Raising a lower bound for paired electrons, a few operators at a time: 6 electrons in 6 orbitals of carbodiimide with its C–N3–H5 angle at 135°

Carbodiimide (CH₂N₂, SMILES N=C=N, with its heavy atoms numbered from the left), with its C–N3–H5 angle set to 135°. Bond lengths in Å: N1–C, C–N3 1.20. We keep 6 electrons in 6 localized RHF/6-31G* orbitals, and freeze the other 16. Filled in the mean field: 1 = σ(C–N3), 2 = π(C–N3), 3 = π(N1–C). Empty: 4 = π*′(N1–C–N3), 5 = π*(N1–C–N3), 6 = σ*(C–N3).

We keep only the states in which every orbital is empty or holds a pair (seniority zero), so that each orbital is a pseudospin. Let b_p remove the pair from orbital p, and n_p = b_p†b_p. Operators on different orbitals commute, b_p b_p = 0 and b_p b_p† = 1 − n_p. Then H = Σ ε_p n_p + Σ_(p<q) [V_pq n_p n_q + K_pq (b_p†b_q + b_q†b_p)], where ε is the energy of a pair, V the repulsion of two pairs and K the exchange integral. It is defined by these rounded values, in millihartree, and any others are zero.
ε1 = −6700, ε2 = −4909, ε3 = −4021, ε4 = −4028, ε5 = −4096, ε6 = −3572
V12 = 2223, V13 = 1339, V14 = 2013, V15 = 2025, V16 = 2746, V23 = 1152, V24 = 1631, V25 = 1634, V26 = 2258, V34 = 1636, V35 = 1618, V36 = 1370, V45 = 1877, V46 = 2012, V56 = 2030
K12 = 81, K13 = 8, K14 = 27, K15 = 27, K16 = 160, K23 = 3, K24 = 59, K25 = 70, K26 = 36, K34 = 75, K35 = 54, K36 = 8, K45 = 25, K46 = 42, K56 = 43

E₀ is the lowest energy of this H for 3 pairs. Leaving out states can only raise the energy, so a lower bound for this H is not one for the whole active space. ⟨H⟩ is linear in the moments, the expectation values of normal-ordered products. As H is real, we can take the state to be real, so that a product and its adjoint have the same moment. Minimizing ⟨H⟩ over all values of the moments that meet a chosen set of necessary conditions is a semidefinite program, and gives a lower bound (the moment or sum-of-squares hierarchy, or bootstrap).

The conditions that we impose are:
- Products of occupations have the moments of some probability distribution over determinants with 3 pairs. Any other moment has the box bounds ±0.5.
- The square O†O has ⟨O†O⟩ ≥ 0 for every real combination O of the operators in a chosen basis, so that their moment matrix ⟨A†B⟩ is positive semidefinite. The basis can hold products of b, b† and n on up to two orbitals. The matrix has a block for each change in the number of pairs: b (with nb), b† (with nb†), b†b (with 1, n and nn), bb and b†b†. A moment enters the program when it first appears in H or in a condition, so a larger basis can bring new unknowns. So we test a candidate on the known part of its matrix, leaving out the operators whose products with it are new moments.

This H is small enough to diagonalize, so we do that first. To make a trial state, we take the main kets of the exact lowest state, and optimize and round their amplitudes. This trial state, which we don't normalize, gives an upper bound. Its kets list the orbitals that hold a pair.
ψ = 500|1 2 3⟩ − 32|1 2 4⟩ − 31|1 3 5⟩ − 25|2 3 6⟩ − 24|1 3 4⟩ − 24|1 2 5⟩ − 7|1 3 6⟩ − 4|2 3 4⟩ − 4|2 3 5⟩ + 4|1 4 5⟩ + 2|3 5 6⟩
Its energy is U ≈ −10939.259, and its correlation energy, counted from its first ket, is 23. The orbitals hold 1.99, 1.99, 1.99, 0.01, 0.01 and 0.01 electrons. By the gap we mean U minus the lower bound, and by a gain or loss a rise or fall of the lower bound. We also use E₀ to judge our progress and decide when to stop.

We start with these operators in the basis:
Block b: b1, b2, b3, b4, b5, b6
The bound is then −11030.8.

At each step we look for single operators or small groups that would rule out the current minimizer, and shortlist them, mainly by cheap estimates that use ψ. We try each candidate by solving again, and keep the one that raises the bound most per operator. Those that we show or work through are picked afterwards: the winner, and a sample that favours large gains and violations. Choices are made before rounding, and ties or very near ties are broken arbitrarily. Gains, losses and computed bounds follow from the rounded gaps, so a very small gain or loss shows as zero. Moments, matrix entries, weights and other diagnostics are each rounded from unrounded values, so they can disagree in the last digits, or show as zero when small. Numbers are computed in floating point unless they are called proved. Proved bounds are rounded outwards, and the windows between them come from the printed numbers, as do percentages. By the minimizer we mean the optimal moments, taken near their analytic centre if they aren't unique.

In tables, O combines the new operators, and perhaps some already in the basis, so that its square has a negative average at the minimizer.

Steps 1 to 4, showing only what we keep:
step | gap | add | O | ⟨O†O⟩ | in ψ | gain
1 | 91.5 | n1b2 | b2 − 0.9 n1b2 + 0.4 b1 | −0.23 | 0.17 | 69.7
2 | 21.76 | n2b3 | b3 − 0.9 n2b3 − 0.5 b2 | −0.24 | 0.26 | 5.47
3 | 16.29 | n2b1 | b1 + b2 − n1b2 − 0.9 n2b1 | −0.090 | 0.022 | 4.14
4 | 12.15 | n1b3 | b3 − 0.9 n1b3 + 0.5 n2b1 | −0.24 | 0.26 | 4.36

The dual solution is a certificate: it writes ⟨H⟩ as the bound plus nonnegative terms, such as weighted squares. A term's slack is its value in ψ, so the slacks add up to the gap and show where the bound, or ψ, falls short. In a tight certificate, an operator's square can therefore have a large weight only if the operator nearly annihilates ψ. A certificate's split into squares isn't unique, so squares that we quote in different places can come from different splits. If a square averages to −v at the minimizer, forcing it up to zero should raise the bound by about kv²/2, where k is its stiffness. A new operator often gains more than that, since it allows other squares too. One extra solve gives the stiffness of every square: 1/k = gᵀ(∇²Φ)⁻¹g, where g is the gradient of that average with respect to the independent moments, and Φ = −μ Σ log det is the interior-point solver's barrier, summed over the blocks and scalar inequalities, at the central path's point with μ = gap/200. These estimates can be a poor guide, so we leave them out of a step's table, or its set of worked examples, if that has an estimate far above the gap.

Step 5. The gap is 7.79. We try 22 candidates, and show 7.
(a) The minimizer has ⟨b2†b3⟩ = 0.08 (0.01 in ψ; coefficient 6 in ⟨H⟩, counting every term with this moment), ⟨n2⟩ = 0.98, ⟨n3⟩ = 0.99 and ⟨n2n3⟩ = 0.985. For O = b2 − b3 − n3b2 + 0.9 n2b3,
⟨O†O⟩ = ⟨n2⟩ + ⟨n3⟩ + 1.81⟨n2n3⟩ − 2⟨b2†b3⟩ − 3.8⟨n2n3⟩ = 0.980 + 0.990 + 1.783 − 0.160 − 3.743 = −0.150, against 0.011 in ψ.
Adding n3b2 would bring in 4 new moments, and give the enlarged matrix the lowest eigenvalue −0.052, whose eigenvector's square has stiffness 1600, which suggests a gain of 2.2. It gains 0.76.
(b) The minimizer has ⟨b1†b6⟩ = −0.078 (−0.049 in ψ; coefficient 320 in ⟨H⟩), ⟨n1n6⟩ = 0.0062 (0.000 in ψ), ⟨n1⟩ = 1.00 and ⟨n6⟩ = 0.0064. For O = b6 − 0.6 n1b6 + 0.1 b1,
⟨O†O⟩ = ⟨n6⟩ + 0.36⟨n1n6⟩ + 0.01⟨n1⟩ − 1.2⟨n1n6⟩ + 0.2⟨b1†b6⟩ = 0.0064 + 0.0022 + 0.0100 − 0.0074 − 0.0156 = −0.0044, against 0.0026 in ψ.
Adding n1b6 would bring in the new moments ⟨n1b4†b6⟩, ⟨n1b5†b6⟩ and ⟨n1n2b3†b6⟩, and give eigenvalue −0.0037 and stiffness 420000, so we expect 2.9. It gains 3.63.
Gains from other candidates: b6†b1 and n2n6 → 3.56; n2b6 → 3.59; n3b6 → 0.13; n2b3† and n3b2† → 0.76; b1b2 and b2b6 → 3.59.
We keep n1b6. The new certificate has n1b6 in the square of n1b6 − 0.6 b6 − 0.03 b1 + …, with weight 4920.

Step 6. The gap is 4.16. We try 25 candidates, and show 10.
(a) The minimizer has ⟨n4n5⟩ = 0.0075 (0.000 in ψ), ⟨b4†b5⟩ = 0.0086 (0.0060 in ψ; coefficient 50 in ⟨H⟩), ⟨n4⟩ = 0.009 and ⟨n5⟩ = 0.0088. For O = b5 − 0.7 b4 − 0.7 n4b5,
⟨O†O⟩ = ⟨n5⟩ + 0.49⟨n4⟩ + 0.49⟨n4n5⟩ − 1.4⟨b4†b5⟩ − 1.4⟨n4n5⟩ = 0.0088 + 0.0044 + 0.0037 − 0.0120 − 0.0105 = −0.0056, against 0.00086 in ψ.
Adding n4b5 would bring in 9 new moments, and give eigenvalue −0.0029 and stiffness 210000, so we expect 0.88. It gains 0.59.
(b) The minimizer has ⟨n2n4⟩ = 0 (0.004 in ψ), ⟨n2b3†b4⟩ = −0.069 (−0.063 in ψ; coefficient 0 in ⟨H⟩) and ⟨n2n3⟩ = 0.99. For O = n2b4 + 0.1 n2b3,
⟨O†O⟩ = ⟨n2n4⟩ + 0.01⟨n2n3⟩ + 0.2⟨n2b3†b4⟩ = 0.0000 + 0.0099 − 0.0138 = −0.0039, against 0.0014 in ψ.
Adding n2b4 would bring in 4 new moments, and give eigenvalue −0.0087 and stiffness 33000, so we expect 1.2. It gains 0.64.
(c) The minimizer has ⟨n2b1†b3⟩ = −0.053 (0.00 in ψ; coefficient 0 in ⟨H⟩), ⟨n2⟩ = 0.99, ⟨n3⟩ = 0.99 and ⟨n1n3⟩ = 0.99. For O = n3b1† + n2b3†,
⟨O†O⟩ = [⟨n3⟩ − ⟨n1n3⟩] + [⟨n2⟩ − ⟨n2n3⟩] + 2⟨n2b1†b3⟩ = 0.000 + 0.000 − 0.106 = −0.106, against 0.011 in ψ.
Adding n3b1† and n2b3† would give eigenvalue −0.051 and stiffness 1800, so we expect 2.3. They gain 0.46.
Gains from other candidates: b1†b2 and b3†b2 → 0.46; n3b1 → 0.44; n3b2 → 0.29; n3b6 → 0.39; n5b4 → 0.59; b1† and n2b3† → 0.46; b2b3 and b2b4 → 0.57.
We keep n2b4. To see why n2b4 and n2b3 go together, note that n2b4|1 2 4⟩ = n2b3|1 2 3⟩. These kets have amplitudes −32 and 500 in ψ, so they cancel in n2b4 + 0.064 n2b3. Its square averages to 0.000074 in ψ, against 0.0041 for n2b4 alone. The new certificate has n2b4 in the square of n2b4 − 0.47 b4 + 0.07 n2b3 − 0.03 b3 + …, with weight 2155.

Step 7. The gap is 3.52. We try 22 candidates, and show 10.
Terms with most slack, taking at most one from each block: the square of b3 + 0.67 n2b4 + 0.65 b5 − 0.51 n1b3 + … with weight 257 has 1.4; 125⟨n1n2n5⟩ has 0.28.
The off-diagonal moments that lower the minimizer's energy most, relative to ψ, are ⟨b2†b4⟩ = −0.061 (−0.048 in ψ; coefficient 118 in ⟨H⟩), ⟨b2†b5⟩ = −0.073 (−0.062 in ψ; coefficient 140 in ⟨H⟩) and ⟨b1†b2⟩ = −0.005 (0.002 in ψ; coefficient 162 in ⟨H⟩).
The minimizer has ⟨b1†b3⟩ = −0.053 (0.00 in ψ; coefficient 16 in ⟨H⟩), ⟨n1⟩ = 1.00, ⟨n3⟩ = 0.99 and ⟨n1n3⟩ = 0.989. For O = n1b3† + n3b1†,
⟨O†O⟩ = [⟨n1⟩ − ⟨n1n3⟩] + [⟨n3⟩ − ⟨n1n3⟩] + 2⟨b1†b3⟩ = 0.011 + 0.001 − 0.106 = −0.094, against 0.011 in ψ.
Adding n1b3† and n3b1† would give eigenvalue −0.047 and stiffness 1600, so we expect 1.8. They gain 0.40.
Other candidates:
add | lowest eigenvector of the enlarged matrix | eigenvalue −v | eigenvector's square in ψ | k | kv²/2 | gain
b1†b2, b3†b2 | 0.7 b1†b2 + 0.7 b3†b2 | −0.049 | 0.0053 | 1400 | 1.7 | 0.37
n2b5 | 0.8 n2b5 + 0.5 b5 + 0.04 b3 + 0.04 n2b3 + … | −0.0053 | 0.00062 | 49000 | 0.69 | 0.42
n3b1 | 0.6 n1b3 + 0.6 n3b1 − 0.3 b3 − 0.3 n2b3 + … | −0.033 | 0.0057 | 3200 | 1.7 | 0.40
n3b2 | 0.6 n3b2 − 0.6 n2b3 − 0.3 b2 + 0.3 b3 + … | −0.046 | 0.0022 | 1200 | 1.3 | 0.64
n3b5 | 0.7 b5 − 0.5 n3b5 − 0.4 n2b3 + 0.3 n1b3 + … | −0.0018 | 0.0014 | 170000 | 0.28 | 0.34
b2†, n2b1†, n2b3† | 0.7 n2b3† − 0.6 b2† + 0.4 n2b1† | −0.081 | 0.0007 | 750 | 2.5 | 0.99
n2b1†, n2b3† | 0.7 n2b1† + 0.7 n2b3† | −0.049 | 0.0053 | 1400 | 1.7 | 0.37
n3b1†, n2b3† | 0.7 n3b1† + 0.7 n2b3† | −0.049 | 0.0053 | 1500 | 1.8 | 0.39
n2b3†, n3b2† | 0.7 n2b3† − 0.7 n3b2† | −0.067 | 0.0003 | 610 | 1.4 | 0.64
We keep n3b2. Note that n3b2|1 2 3⟩ = b2|1 2 3⟩. So this ket of ψ is annihilated by n3b2 − b2. Its square averages to 0.006 in ψ, against 1.0 for n3b2 alone. The new certificate has n3b2 in the square of b3 − 0.58 n1b3 − 0.42 n2b3 − 0.39 b2 + 0.39 n3b2 + …, with weight 32.

Step 8. The gap is 2.882. We try 22 candidates, and show 8.
The minimizer has ⟨n2b1†b3⟩ = −0.052 (0.00 in ψ; coefficient 0 in ⟨H⟩), ⟨n3⟩ = 0.99, ⟨n1n2⟩ = 0.99, ⟨n1n3⟩ = 0.989 and ⟨n1n2n3⟩ = 0.985. For O = b3 − n1b3 + n2b1 − 0.9 n3b1,
⟨O†O⟩ = ⟨n3⟩ + 1.81⟨n1n3⟩ + ⟨n1n2⟩ − 2⟨n1n3⟩ + 2⟨n2b1†b3⟩ − 1.8⟨n1n2n3⟩ = 0.990 + 1.790 + 0.990 − 1.978 − 0.104 − 1.773 = −0.085, against 0.026 in ψ.
Adding n3b1 would bring in 4 new moments, and give eigenvalue −0.033 and stiffness 3600, so we expect 2.0. It gains 0.420.
Other candidates:
add | eigenvector | −v | in ψ | k | kv²/2 | gain
b1†b2, b3†b2 | 0.7 b1†b2 + 0.7 b3†b2 | −0.049 | 0.0053 | 1600 | 1.9 | 0.380
n1b4 | 0.6 b4 − 0.6 n1b4 + 0.6 n2b4 + 0.03 n2b3 + … | −0.00031 | 0.00017 | 350000 | 0.017 | 0.018
n3b4 | 0.9 n3b4 + 0.5 b4 + 0.05 n1b3 + 0.04 n3b2 + … | −0.0057 | 0.00042 | 48000 | 0.78 | 0.532
n5b4 | 0.7 b4 − 0.5 b5 − 0.5 n5b4 − 0.2 n2b4 | −0.0015 | 0.00006 | 960000 | 1.1 | 0.546
b3†, n3b1† | 0.7 n3b1† + 0.7 b3† | −0.047 | 0.0053 | 1700 | 1.9 | 0.408
n1b3†, n3b1† | 0.7 n3b1† + 0.7 n1b3† | −0.047 | 0.0053 | 1800 | 2.0 | 0.411
n3b1†, n2b3† | 0.7 n3b1† + 0.7 n2b3† | −0.049 | 0.0053 | 1600 | 1.9 | 0.402
We keep n5b4. The new certificate has n5b4 in the square of b4 − n5b4 − 0.78 b5 − 0.38 n2b4, with weight 183.

Step 9. The gap is 2.336. We try 24 candidates, and show 9.
Terms with most slack: the square of b5 + 0.96 b6 + 0.54 n2b4 + 0.54 b2 + … with weight 205 has 1.0.
(a) The minimizer has ⟨n3n5⟩ = 0.0071 (0.0039 in ψ), ⟨n5⟩ = 0.0071, ⟨n1n3⟩ = 0.99 and ⟨n1b3†b5⟩ = −0.050. For O = b5 − 0.8 n3b5 + 0.05 n1b3,
⟨O†O⟩ = ⟨n5⟩ + 0.64⟨n3n5⟩ + 0.0025⟨n1n3⟩ − 1.6⟨n3n5⟩ + 0.1⟨n1b3†b5⟩ = 0.0071 + 0.0045 + 0.0025 − 0.0114 − 0.0050 = −0.0023, against 0.00020 in ψ.
Adding n3b5 would bring in 7 new moments, and give eigenvalue −0.0016 and stiffness 280000, so we expect 0.36. It gains 0.150.
(b) The minimizer has ⟨b1†b3⟩ = −0.053 (0.00 in ψ; coefficient 16 in ⟨H⟩), ⟨n1⟩ = 1.00, ⟨n3⟩ = 1.00 and ⟨n1n3⟩ = 0.993. For O = b1 + b3 − n1b3 − n3b1,
⟨O†O⟩ = ⟨n1⟩ + ⟨n3⟩ + 2⟨n1n3⟩ + 2⟨b1†b3⟩ − 4⟨n1n3⟩ = 1.000 + 1.000 + 1.986 − 0.106 − 3.972 = −0.092, against 0.011 in ψ.
Adding n3b1 would bring in 5 new moments, and give eigenvalue −0.032 and stiffness 4100, so we expect 2.1. It gains 0.458.
Gains from other candidates: b1†b2 and b3†b2 → 0.385; n2b5 → 0.153; n5b1 → 0.007; b1† and n2b3† → 0.385; n2b1†, n3b1† and n2b3† → 0.405; n2b1† and n2b3† → 0.385; n3b1† and n2b3† → 0.405.
We keep n3b1. Note that n3b1|1 2 3⟩ = b1|1 2 3⟩. So this ket of ψ is annihilated by n3b1 − b1. Its square averages to 0.006 in ψ, against 1.0 for n3b1 alone. The new certificate has n3b1 in the square of b1 − 0.83 n1b2 + 0.79 b2 − 0.58 n3b1 + …, with weight 12.

Step 10. The gap is 1.878. We try 25 candidates, and show 12.
(a) The minimizer has ⟨n2n5⟩ = 0 (0.0023 in ψ), ⟨n2n4⟩ = 0.005 and ⟨n2b4†b5⟩ = 0.0036. For O = b2b5 − 0.6 b2b4,
⟨O†O⟩ = ⟨n2n5⟩ + 0.36⟨n2n4⟩ − 1.2⟨n2b4†b5⟩ = 0.0000 + 0.0018 − 0.0043 = −0.0025, against 0.00010 in ψ.
Adding b2b4 and b2b5 would give eigenvalue −0.0020 and stiffness 180000, so we expect 0.36. They gain 0.135.
(b) The minimizer has ⟨n3n5⟩ = 0.0072 (0.0039 in ψ), ⟨n5⟩ = 0.0072, ⟨n1n3⟩ = 0.99 and ⟨n1b3†b5⟩ = −0.050. For O = b5 − 0.8 n3b5 + 0.05 n1b3,
⟨O†O⟩ = ⟨n5⟩ + 0.64⟨n3n5⟩ + 0.0025⟨n1n3⟩ − 1.6⟨n3n5⟩ + 0.1⟨n1b3†b5⟩ = 0.0072 + 0.0046 + 0.0025 − 0.0115 − 0.0050 = −0.0022, against 0.00020 in ψ.
Adding n3b5 would bring in 6 new moments, and give eigenvalue −0.0015 and stiffness 220000, so we expect 0.25. It gains 0.122.
(c) The minimizer has ⟨n5b1†b4⟩ = 0.0056 (0.000 in ψ; coefficient 0 in ⟨H⟩), ⟨n1n5⟩ = 0.007 and ⟨n4n5⟩ = 0.0001. For O = n5b4 − 0.5 n5b1,
⟨O†O⟩ = ⟨n4n5⟩ + 0.25⟨n1n5⟩ − ⟨n5b1†b4⟩ = 0.0001 + 0.0018 − 0.0056 = −0.0037, against 0.0016 in ψ.
Adding n5b1 would bring in 5 new moments, and give eigenvalue −0.0077 and stiffness 370, so we expect 0.011. It gains 0.006. The new minimizer satisfies this square mainly by moving ⟨n5b1†b4⟩ from 0.0056 to 0.0000.
Gains from other candidates: b1†b4 and n2n5 → 0.005; n2b5 → 0.143; n3b4 → 0.233; n5b2 → 0.001; n5b6 → 0.005; b1†, b2† and n3b6† → 0.719; b1†, b6† and n1b2† → 0.750; b1†, n1b2† and n1b6† → 0.750; n3b5† and n5b3† → 0.110.
We keep b1†, b6† and n1b2†. Note that b1†|2 3 6⟩ = b6†|1 2 3⟩. These kets have amplitudes −25 and 500 in ψ, so they cancel in b1† + 0.05 b6†. Its square averages to 0.00015 in ψ, against 0.0026 for b1† alone. The new certificate has b6† in the square of b1† + 0.09 n1b2† + 0.05 b6†, with weight 901, and its cross terms with b6† supply 91 of the coefficient 320 of ⟨b1†b6⟩ in ⟨H⟩.

Step 11. The gap is 1.128. We try 32 candidates, and show 9.
Slack in each block or other part of the certificate, leaving out any that rounds to zero: determinants 0.07, b 0.74, b† 0.32.
Terms with most slack: the square of b5 + 0.66 n2b4 + 0.26 b4 + 0.14 b6 + … with weight 599 has 0.50; the square of b1† + 0.09 n1b2† + 0.05 b6† with weight 901 has 0.32.
(a) The minimizer has ⟨n2n5b1†b4⟩ = 0.0075 (0.000 in ψ; coefficient 0 in ⟨H⟩), ⟨n5b1†b4⟩ = 0.008 (0.000 in ψ; coefficient 0 in ⟨H⟩), ⟨n1⟩ = 0.998, ⟨n2⟩ = 0.9906, ⟨n5⟩ = 0.007, ⟨n1n2⟩ = 0.9904 and ⟨n4n5⟩ = 0.000. For O = n2b1† − n5b4† + 0.8 b1†,
⟨O†O⟩ = [⟨n2⟩ − ⟨n1n2⟩] + [⟨n5⟩ − ⟨n4n5⟩] + 0.64[1 − ⟨n1⟩] − 2⟨n2n5b1†b4⟩ + 1.6[⟨n2⟩ − ⟨n1n2⟩] − 1.6⟨n5b1†b4⟩ = 0.0002 + 0.0070 + 0.0013 − 0.0150 + 0.0003 − 0.0128 = −0.0190, against 0.015 in ψ.
Adding n2b1† and n5b4† would give eigenvalue −0.010 and stiffness 490, so we expect 0.025. They gain 0.031, and separately they gain 0.024 and 0.008.
(b) The minimizer has ⟨b1†b5⟩ = −0.023 (−0.008 in ψ; coefficient 54 in ⟨H⟩) and ⟨b1†b2⟩ = 0.0000 (0.0016 in ψ; coefficient 162 in ⟨H⟩). For A = b1†, B = n1b2†, C = b6† and D = n1b5†,
⟨A†A⟩ = 1 − ⟨n1⟩ = 0.0025
⟨A†B⟩ = ⟨b1†b2⟩ = 0.0000, ⟨B†B⟩ = ⟨n1⟩ − ⟨n1n2⟩ = 0.0071
⟨A†C⟩ = ⟨b1†b6⟩ = −0.049, ⟨B†C⟩ = ⟨n1b2†b6⟩ = −0.013, ⟨C†C⟩ = 1 − ⟨n6⟩ = 1.00
⟨A†D⟩ = ⟨b1†b5⟩ = −0.023, ⟨B†D⟩ = ⟨n1b2†b5⟩ = −0.063, ⟨C†D⟩ = ⟨n1b5†b6⟩ = 0.00, ⟨D†D⟩ = ⟨n1⟩ − ⟨n1n5⟩ = 0.99
So O = A + 0.5B + 0.06C + 0.05D has ⟨O†O⟩ = −0.0018, against 0.0012 in ψ.
Adding n1b5† would give eigenvalue −0.0015 and stiffness 160000, so we expect 0.18. It gains 0.386.
Gains from other candidates: b6†b1, n2n6 and n3n6 → 0.055; n2b5 → 0.051; n3b4 → 0.145; n4b2 → 0.045; n5b1 → 0.008; b5† → 0.385; b2b4 and b2b5 → 0.048.
We keep n1b5†.

Step 12. The gap is 0.742. We try 31 candidates, and show 15.
Terms with most slack: the square of n2b4 + 0.32 b5 + 0.2 b6 + 0.13 b4 + … with weight 764 has 0.26; the square of b1† + 0.09 n1b2† + 0.05 b6† + … with weight 905 has 0.16.
(a) The minimizer has ⟨n3b1†b4⟩ = −0.022 (−0.008 in ψ; coefficient 0 in ⟨H⟩), ⟨n1n3⟩ = 0.99, ⟨n2n3⟩ = 0.99, ⟨n3n4⟩ = 0.00249, ⟨n3b1†b2⟩ = 0.00 and ⟨n3b2†b4⟩ = −0.0487. For O = n3b4 + 0.05 n3b2 + 0.02 n3b1,
⟨O†O⟩ = ⟨n3n4⟩ + 0.0025⟨n2n3⟩ + 0.0004⟨n1n3⟩ + 0.1⟨n3b2†b4⟩ + 0.04⟨n3b1†b4⟩ + 0.002⟨n3b1†b2⟩ = 0.00249 + 0.00248 + 0.00040 − 0.00487 − 0.00088 + 0.00000 = −0.00038, against 0.00016 in ψ.
Adding n3b4 would bring in 4 new moments, and give eigenvalue −0.00090 and stiffness 170000, so we expect 0.069. It gains 0.157.
(b) The minimizer has ⟨n3n5⟩ = 0.0062 (0.0039 in ψ), ⟨n3⟩ = 1.00, ⟨n5⟩ = 0.0063 and ⟨b3†b5⟩ = −0.049. For O = b3†b5 + 0.05 n3,
⟨O†O⟩ = [⟨n5⟩ − ⟨n3n5⟩] + 0.0025⟨n3⟩ + 0.1⟨b3†b5⟩ = 0.0001 + 0.0025 − 0.0049 = −0.0023, against 0.00005 in ψ.
Adding n3 and b3†b5 would give eigenvalue −0.0023 and stiffness 47000, so we expect 0.12. They gain 0.040.
(c) The minimizer has ⟨b1†b4⟩ = −0.022 (−0.008 in ψ; coefficient 54 in ⟨H⟩). For A = b1†, B = b6† and C = n1b4†,
⟨A†A⟩ = 1 − ⟨n1⟩ = 0.00257
⟨A†B⟩ = ⟨b1†b6⟩ = −0.0495, ⟨B†B⟩ = 1 − ⟨n6⟩ = 1.00
⟨A†C⟩ = ⟨b1†b4⟩ = −0.022, ⟨B†C⟩ = ⟨n1b4†b6⟩ = 0.00, ⟨C†C⟩ = ⟨n1⟩ − ⟨n1n4⟩ = 0.99
So O = A + 0.05B + 0.02C has ⟨O†O⟩ = −0.00036, against 0.00023 in ψ.
Adding n1b4† would bring in the new moment ⟨n1b4†b5⟩, and give eigenvalue −0.00052 and stiffness 460000, so we expect 0.062. It gains 0.197.
Gains from other candidates: n2b5 → 0.041; n3b5 → 0.041; n4b6 → 0.005; n5b1 → 0.011; n5b6 → 0.008; n2b1† → 0.018; n2b1† and n5b4† → 0.028; n1b3† and n2b4† → 0.229; n2b4† → 0.193; n5b3† → 0.040; n5b4† → 0.010; b2b3 and b2b5 → 0.039.
We keep n1b4†.

Step 13. The gap is 0.545. We try 30 candidates, and show 8.
Slack by part: box bounds 0.12, determinants 0.08, b 0.32, b† 0.03.
Terms with most slack: the square of b6 + 0.66 b5 + 0.54 b4 + 0.24 n2b4 + … with weight 352 has 0.15; 0.25(0.5 − ⟨n1b4†b5⟩) has 0.12.
(a) The minimizer has ⟨n1b4†b5⟩ = 0.5 (0.01 in ψ; coefficient 0 in ⟨H⟩), ⟨n1n4⟩ = 0.00 and ⟨n1n5⟩ = 0.01. For O = b1b4 − b1b5,
⟨O†O⟩ = ⟨n1n4⟩ + ⟨n1n5⟩ − 2⟨n1b4†b5⟩ = 0.00 + 0.01 − 1.00 = −0.99, against less than 0.01 in ψ.
Adding b1b4 and b1b5 gains 0.154.
(b) The minimizer has ⟨n5⟩ = 0.01. For O = b5 − n1b4,
⟨O†O⟩ = ⟨n5⟩ + ⟨n1n4⟩ − 2⟨n1b4†b5⟩ = 0.01 + 0.00 − 1.00 = −0.99, against less than 0.01 in ψ.
Adding n1b4 would bring in the new moment ⟨n1n3b2†b4⟩. It gains 0.192.
(c) The minimizer has ⟨n4n5⟩ = 0.00. For O = b4†b5 − n1n4,
⟨O†O⟩ = [⟨n5⟩ − ⟨n4n5⟩] + ⟨n1n4⟩ − 2⟨n1b4†b5⟩ = 0.01 + 0.00 − 1.00 = −0.99, against less than 0.01 in ψ.
Adding b4†b5 and n1n4 gains 0.154.
Gains from other candidates: b1†b4 and b1†b5 → 0.154; n1b4 and n1b5 → 0.242; n1b5 → 0.171; n5b4† → 0.161; b1†b4† and b1†b5† → 0.153.
We keep n1b4. Note that n1b4|1 3 4⟩ = b2|1 2 3⟩. These kets have amplitudes −24 and 500 in ψ, so they cancel in n1b4 + 0.048 b2. Its square averages to 0.0041 in ψ, against 0.0064 for n1b4 alone. The new certificate has n1b4 in the square of n1b4 + 0.98 n5b4 − 0.48 b4 + 0.12 b2 + …, with weight 137.

Step 14. The gap is 0.353. We try 31 candidates, and show 9.
Slack by part: determinants 0.040, b 0.278, b† 0.035.
Terms with most slack: the square of b6 − 0.82 n1b6 + 0.8 b4 + 0.51 b5 + … with weight 316 has 0.13; the square of b1† + 0.07 n1b2† + 0.05 b6† + … with weight 1194 has 0.035; 14⟨n1n2n5⟩ has 0.032.
add | eigenvector | −v | in ψ | k | kv²/2 | gain
n3, b3†b5 | b3†b5 + 0.05 n3 | −0.0022 | 0.00005 | 60000 | 0.15 | 0.048
n1b5 | 0.8 n1b5 + 0.5 b5 + 0.05 n1b2 + 0.04 b2 + … | −0.0031 | 0.00008 | 19000 | 0.091 | 0.050
n3b5 | 0.8 b5 − 0.5 n3b5 + 0.03 n5b4 + 0.03 n1b3 + … | −0.0014 | 0.00003 | 160000 | 0.16 | 0.061
n4b2 | 0.5 b4 + 0.4 n1b4 − 0.4 n3b2 − 0.4 n4b2 + … | −0.00047 | 0.00027 | 450000 | 0.050 | 0.041
b3† | 0.8 b3† + 0.6 b1† + 0.1 n1b2† + 0.06 n1b4† + … | −0.0051 | 0.00004 | 21000 | 0.27 | 0.099
b3†, n2b1†, n3b1† | 0.7 b3† + 0.5 n2b1† + 0.4 n3b1† + 0.4 b1† + … | −0.0086 | 0.00008 | 7400 | 0.27 | 0.141
n1b3† | 0.8 n1b3† + 0.6 b1† + 0.1 n1b2† + 0.06 n1b4† + … | −0.0051 | 0.00004 | 26000 | 0.34 | 0.138
n3b1† | 0.9 n3b1† − 0.5 n1b2† + 0.2 b1† + 0.04 b6† + … | −0.00036 | 0.000029 | 11000 | 0.001 | 0.014
b2b4, b2b5 | 0.9 b2b5 − 0.5 b2b4 | −0.0016 | 0.00014 | 120000 | 0.15 | 0.046
We keep n1b3†.

Step 15. The gap is 0.215. We try 31 candidates, and show 7.
Slack by part: determinants 0.005, b 0.154, b† 0.056.
add | eigenvector | −v | in ψ | k | kv²/2 | gain
n2, b2†b5 | b2†b5 + 0.06 n2 | −0.000090 | 0.000026 | 3400000 | 0.014 | 0.012
n4b2 | 0.6 b4 + 0.5 n1b4 + 0.3 b2 − 0.3 n4b2 + … | −0.00024 | 0.000045 | 730000 | 0.021 | 0.035
n5b1 | 0.5 n5b4 + 0.5 b4 + 0.5 n2b4 + 0.4 n5b1 + … | −0.0013 | 0.00070 | 440 | <0.001 | 0.001
n5b2 | 0.5 n1b4 − 0.5 n5b2 + 0.5 b4 + 0.4 n5b4 + … | −0.0010 | 0.00077 | 15000 | 0.008 | 0.021
n3b1† | 0.7 n3b1† + 0.7 n1b2† + 0.09 b1† − 0.08 n1b3† + … | −0.00014 | 0.000052 | 610 | <0.001 | 0.004
n5b4† | 0.7 b1† − 0.6 n1b2† + 0.3 n5b4† − 0.04 n1b3† + … | −0.00070 | 0.00051 | 3500 | 0.001 | 0.017
b2†b3†, b3†b4† | b2†b3† + 0.3 b3†b4† | −0.00026 | 0.000046 | 740000 | 0.025 | 0.027
We keep n4b2.

With 17 operators added, the bound is −10939.439 and the gap is 0.180. We stop here, because little is left to gain in this way.

Gains from completing one block: b†b → 0.059; b → 0.058; b† → 0.059; bb → 0.027; b†b† → 0.020.
Putting every allowed operator into the basis would leave a gap of 0.121.

A cheaper search takes the candidate with the highest score per operator at each step, without trying the others. Let −v be the lowest eigenvalue that the candidate's block would have at the minimizer, and s the average in ψ of that eigenvector's square. From the same start, each score picks up to 13 operators, and stops sooner if it finds no candidate that fits. These are its picks, and the gap after each:
By the violation v: n2b3† and n3b2† → 86.6; b1† and b3† → 82.2; b2† → 6.95; b6† → 2.909; n3b2 → 2.909; n3b5 → 2.065; n3b1 → 1.935; n2b3 → 1.934; n3b4 → 1.913; n3b1† → 1.715; b4† → 1.012.
By the relative violation v/(v + s): n1b6 → 88.3; n4b5 → 86.6; n4b2 → 86.5; n4b1 → 86.5; n4b6 → 86.5; n3b5 → 86.4; n2b5 → 85.0; n3b4 → 84.9; n2b4 → 83.9; n4b3 → 83.7; n5b4 → 83.1; n3b6 → 83.0; n2b6 → 82.5.
By their product v²/(v + s): n2b3† and n3b2† → 86.6; b1† and b3† → 82.2; n1b2† → 6.95; n1b6† and n6b1† → 3.45; n1b2 → 2.818; n1b3 → 2.776; b4†, b5† and n1b3† → 0.863; n1b6 → 0.359.
The search above left 0.742 after 13 operators.

The sum-of-squares certificate for the conditions that we chose, rounded to rational numbers and verified in exact arithmetic, proves E₀ ≥ −10939.439. These are some of its main squares:
weight | operator | slack
3756 | n1b6 − 0.49 b6 + … | 0.026
1357 | b1† + 0.06 n1b2† + 0.05 b6† + … | 0.037
1125 | b4 − 0.38 n1b4 − 0.34 n5b4 − 0.16 n2b4 + … | 0.025
949 | b6 + 0.05 b1 + 0.04 b5 + … | 0.029
936 | b5 + 0.24 n5b4 + 0.07 b2 + 0.06 b3 + … | 0.029
584 | n1b4 − 0.08 n4b2 − 0.07 n5b4 + 0.07 n1b3 + … | 0.002

With the trial state, we have proved −10939.439 ≤ E₀ ≤ −10939.258, a window of 0.181, or 0.79% of ψ's correlation energy. Our earlier diagonalization gave E₀ ≈ −10939.380, so the lower bound is off by 0.059 and the upper by 0.122.